Four polarized electrons on a sphere around a monopole

Four polarized electrons move on a continuous sphere of radius R = 1.5 bohr, pierced evenly by six flux quanta (all Landau levels, no Zeeman term). In units of R and ħ²/mR², and with kinetic momenta π, H = Σ½πᵢ² + ΣV over six pairs, with V = 1.5/r along the chord r. E is the lowest level with L = 0.

Bounds are rounded outwards (lower ones down, upper ones up). Gaps come from the printed numbers.

Shells l = 3, 4, 5, 6, … have energies 1.5, 5.5, 10.5, 16.5, … This symmetry first occurs in the configuration (3)⁴, and has 1, 1, 3, 2, 3, 1, 1, … multiplets at kinetic energies 6, 10, 14, 18, 19, 21, 22, … So r ≤ 2 gives E ≥ 6 + 6 × 0.75 = 10.5.

In Legendre polynomials 1/r = ΣPₖ and r = 4/3 − (4/5)P₁ − (4/21)P₂ − (4/45)P₃ − (4/77)P₄ − … By exchange symmetry and angular momentum J, that state and the first of some other symmetries have these numbers of pairs.
pair | J | ⟨1/r⟩ = ⟨P₀⟩ + ⟨P₁⟩ + … | ⟨r⟩ | L = 0 | L = 2 | L = 3 | L = 4
(3)², antisymmetric | 1 | 1 − 11/16 + 5/16 − 1/12 + 1/132 + … = 315/572 | 119/65 | 3/7 | 12/7 | 9/14 | 17/14
(3)², antisymmetric | 3 | 1 − 3/8 − 5/72 + 1/12 − 1/132 + … = 1615/2574 | 1.6397 | 4 | 5/3 | 3 | 5/3
(3)², antisymmetric | 5 | 1 + 3/16 − 25/144 − 1/12 − 17/1452 + … ≈ 0.91833 | 1.2244 | 11/7 | 55/21 | 33/14 | 131/42
For L = 0, first order is 6 + 1.5 × (0.2360 + 2.5097 + 1.4431), so E ≤ 12.284. Bazley's V ≥ Π(ΠV⁻¹Π)⁻¹Π, with Π projecting on this configuration, puts 1/⟨r⟩ for ⟨1/r⟩, giving 6 + 1.5 × (0.2341 + 2.4395 + 1.2834) ≈ 11.936, but the untouched levels start at 10, so only that much is proved.

Projecting V + c on all products under a kinetic cut leaves the others above cut − 6c. For example 1/(V + 3.2) ≈ 0.223 − 0.0489P₁ − 0.0317P₂ − 0.0223P₃ − … Against Rayleigh–Ritz there, relative to the Coulomb shift 6.23:
cut | multiplets | c | lower | upper | gap | time
14 | 2 | 0.2 | 12.126 | 12.248 | 2.0% | 60 ms
19 | 7 | 1.1 | 12.197 | 12.232 | 0.56% | 0.12 s
24 | 15 | 1.9 | 12.211 | 12.228 | 0.27% | 0.35 s
32 | 31 | 3.2 | 12.2194 | 12.2255 | 0.098% | 1.8 s
At the last cut c = 0 would give 12.2138. Altogether 12.2194 ≤ E ≤ 12.2255. In the trial state's main configurations, the projected (and trial) state has weight 0.991 (0.990) in (3)⁴, 0.007 (0.007) in (3)³(4) and 0.002 (0.002) in (3)²(4)², and its pairs average P₁ ≈ −0.255 (−0.255), P₂ ≈ −0.095 (−0.096) and P₃ ≈ 0.042 (0.042).

The same method encloses those other symmetries' lowest levels.
symmetry | first in | first order | lowest level | against E
L = 2 | (3)⁴ | 6 + 1.5 × (0.9441 + 1.0457 + 2.4052) ≈ 12.593 | [12.513, 12.532] | 0.2875 to 0.3126 above
L = 3 | (3)⁴ | 6 + 1.5 × (0.3540 + 1.8823 + 2.1646) ≈ 12.601 | [12.499, 12.515] | 0.2735 to 0.2956 above
L = 4 | (3)⁴ | 6 + 1.5 × (0.6687 + 1.0457 + 2.8643) ≈ 12.868 | [12.733, 12.753] | 0.5075 to 0.5336 above